Is there a gap in a qubit chain with the move 0100 ↔ 1000?

Each site of an infinite chain has the states |0⟩, |1⟩, and H = Σhᵢ, where hᵢ acts on 4 consecutive sites as P₁ + P₂, with orthogonal projectors on
P₁: 3|0100⟩ − 2|1000⟩
P₂: the span of |0110⟩, |1101⟩
Bound Δ, the infimum of the positive spectrum over all finite defects and domain walls between zero-energy states.

All bounds are rounded outwards (lower ones down, upper ones up). The percentage width comes from the printed bounds, as does the percentage after “at least”, which is rounded down.

The moves conserve the count N(1). Up to period 3, the repeating patterns on which no term acts are 0, 1 and 01.

Upper bounds. H maps a finite defect in such patterns only to other shapes and positions of it, and any positive level among these is at least Δ (z is the Bloch phase per step, tried at ±1). A search of hundreds of defects for low levels gave these examples:
- …1010 0 111… and …0101 1000 111… form a closed class, which stays in place. On it 13H = [[9,−6], [−6,17]]. Here the lowest level is (13 − 2√13)/13 ≤ 0.4453.
- …111 000 111… and …111 0100 111… form a closed class, which stays in place. On it 13H = [[4,−6], [−6,22]]. Here the lowest level is (13 − 3√13)/13 ≤ 0.1680.
- …000 1 000… only hops, in steps of 1. On it 13H = 13 − 6z − 6z⁻¹. At z = 1 this is 1/13.

On 5 sites, h₁+h₂ splits the strings on which it acts into connected classes:
00100 01000 10000: [[9,−6,0], [−6,13,−6], [0,−6,4]]/13, eigenvalues 0, 7/13, 19/13
00110 (and 5 more with this spectrum): 1
01001 10001 (and 1 more with this spectrum): [[9,−6], [−6,4]]/13, eigenvalues 0, 1
01101: 2

On 7 sites, h₁+h₂+h₃+h₄ has these lowest classes:
0000100 0001000 0010000 0100000 1000000: [[9,−6,0,0,0], [−6,13,−6,0,0], [0,−6,13,−6,0], [0,0,−6,13,−6], [0,0,0,−6,4]]/13, characteristic polynomial x(169x² − 260x + 55)(169x² − 416x + 211), eigenvalues 0, (10 − 3√5)/13, (16 − 3√5)/13, (10 + 3√5)/13, (16 + 3√5)/13
0100100 0101000 0110000 1000100 1001000 1010000 1100000: [[18,−6,0,−6,0,0,0], [−6,13,−6,0,0,0,0], [0,−6,17,0,0,0,0], [−6,0,0,13,−6,0,0], [0,0,0,−6,13,−6,0], [0,0,0,0,−6,13,−6], [0,0,0,0,0,−6,4]]/13, eigenvalues 0.00491, 0.323, 0.564, 1, …
0110100 0111000: [[35,−6], [−6,4]]/13, characteristic polynomial 13x² − 39x + 8, eigenvalues (39 − √1105)/26, (39 + √1105)/26
1100100 1101000 1110000: [[9,−6,0], [−6,26,−6], [0,−6,4]]/13, characteristic polynomial 169x³ − 507x² + 302x − 36, eigenvalues 0.160, 0.593, 2.25
1101001 1110001 (and 1 more with this spectrum): [[22,−6], [−6,4]]/13, characteristic polynomial 13x² − 26x + 4, eigenvalues (13 − 3√13)/13, (13 + 3√13)/13

Lower bounds. Let εₘ be the least nonzero level of m consecutive terms with open ends. Terms more than 3 apart commute, so their products are ≥ 0, and ‖h‖ ≤ 1. Squaring the block and adding its translates, as Knabe did, then gives Δ ≥ (mεₘ − 3²)/(m − 3), which no length below makes positive. More flexibly, a semidefinite program makes Σᵢⱼhᵢhⱼ/(m − |i − j|) − γΣhᵢ/m + Y⊗1 − 1⊗Y ≥ 0 on the block, where Y acts on the excited states of m − 1 terms, within each class of strings that they connect. Over all translates Y cancels and only distant products are missing, so H² ≥ γH and Δ ≥ γ.
m | largest matrix | εₘ ≥ | in the class of | unknowns in Y | γ | seconds
4 | 7 | 0.00491 | 0100100 | 38 | fails (≈ −0.83) | 0.04
5 | 12 | 0.00491 | 01001001 | 122 | 0.0769230 | 0.4
6 | 18 | 0.00491 | 010010010 | – | not run | 0.04
7 | 30 | 0.00491 | 0100100101 | – | not run | 0.1
8 | 55 | 0.00491 | 01001001010 | – | not run | 0.2
9 | 88 | 0.00491 | 010010010101 | – | not run | 0.3

What mattered at m = 5. Each version of that inequality is limited by a worst block state (uncertified), whose products at distance 0, 1, … add up to about the best γ, in units of its energy. With Y = 0 it has 46, <1, 5, 49, ≈0% of its energy on successive terms, whereas Y forces equal shares.
version | % of its energy in the leading parts of h | products by distance | γ
Y = 0 | P₁: 99, P₂: 1 | 1.000, −0.181, −0.028, −1.962, ≈0 | none
no products beyond distance 3 | P₁: 100 | 1.0000, −0.9231, ≈0, ≈0 | 0.0769230
full | P₁: 100 | 1.0000, −0.9231, ≈0, ≈0, ≈0 | 0.0769230

So 0.0769230 ≤ Δ ≤ 1/13, a width of under 0.001% of the upper bound. The level ε₉ ≤ 0.00492, with 36, 1, 19, 44, ≈0, ≈0, ≈0, ≈0, ≈0% of its energy on successive terms (averaged over its degenerate states), lies at least 93% below Δ: the ends put it inside the bulk gap.